Sharing out the kinetic energy in H₄³⁺ as a piece of the body-centred cubic lattice

Nuclei 1–4, each of charge 1, are fixed at (0,1,1), (1,0,0), (1,2,0) and (2,1,1), in units of 4/√3. An electron in ℝ³, at distances r₁, …, r₄ from them, has H = −½Δ − 1/r₁ − 1/r₂ − 1/r₃ − 1/r₄ in atomic units. How well do fragments of fewer than 4 nuclei bound its ground energy E from below?

Bounds are rounded outwards (lower ones down, upper ones up). Gaps, and the percentages of them closed, come from the printed bounds.

The point group D₂d makes all 4 sites equivalent. The distances are
site | to 1 | to 2 | to 3 | to 4
1 | 0 | 4 | 4 | 4.62

If H is an average of Hamiltonians with charges on fewer sites, E is at least the average of their ground energies, since H's ground state is a trial state for each of these fragments. If each fragment's weight is shared among its images under D₂d, it's enough to match the total charge 4 on {1–4}. Single atoms do best with charge 4 each, which gives E ≥ −8. For more sites, a search with linear programs picks weights, and charges in steps of 0.25. Pairs are certified in spheroidal coordinates, larger fragments by Birman–Schwinger.

With nearest-neighbour pairs:
−½Δ − 2/r₁ − 2/r₂ (sites 4 apart) ≥ −2.511, weight 1
Its images average to H, so E ≥ −2.511.

With all pairs:
−½Δ − 2/r₁ − 2/r₄ (sites 4.62 apart) ≥ −2.438, weight 1
Its images average to H, so E ≥ −2.438.

With triples:
−½Δ − 1.25/r₁ − 1.25/r₂ − 1.25/r₃ (sites 4, 4, 4.62 apart) ≥ −1.462, weight 2/3
−½Δ − 1.5/r₁ − 1.5/r₂ − 1.5/r₃ ≥ −1.913, weight 1/3
The charges add up: (2/3)(3.75) + (1/3)(4.5) = 4 on {1–4}. So E ≥ −(2/3)(1.462) − (1/3)(1.913) ≥ −1.613.

All 4 nuclei together, with 18 Sturmian shells each, give −1.3548 ≤ E ≤ −1.3522 in 2.6 s. Gaps are measured from −1.3522.
fragments | site sets tried | lower | gap/(−E) | previous gap closed | added time
atoms | 1 | −8 | 492% | – | –
nearest-neighbour pairs | 1 | −2.511 | 86% | 83% | 70 ms
all pairs | 2 | −2.438 | 80% | 6% | 90 ms
triples | 1 | −1.613 | 19% | 76% | 6.8 s

By weight, the chosen pairs are 4.62 apart, against 4.21 over all 6 pairs. Searching again without one pair and its equivalents takes −2.438 to −2.511 for {1,4}. The pair bound lets each fragment choose its own state, with these uncertified moments:
state | ⟨−½Δ⟩ | ⟨1/r⟩ at 1–4
{1,4}, charges 2, 2 | 1.98 | 1.10
all 4 | 0.35 | 0.425
On average they pay 1.98 of kinetic energy for 4.42 of attraction, where the real state pays 0.35 for 1.7.

The nuclei repel by at least 1.433, so the −1.613 from triples, unlike the atoms' bound, puts this geometry above −0.5, the energy of hydrogen and 3 distant bare nuclei.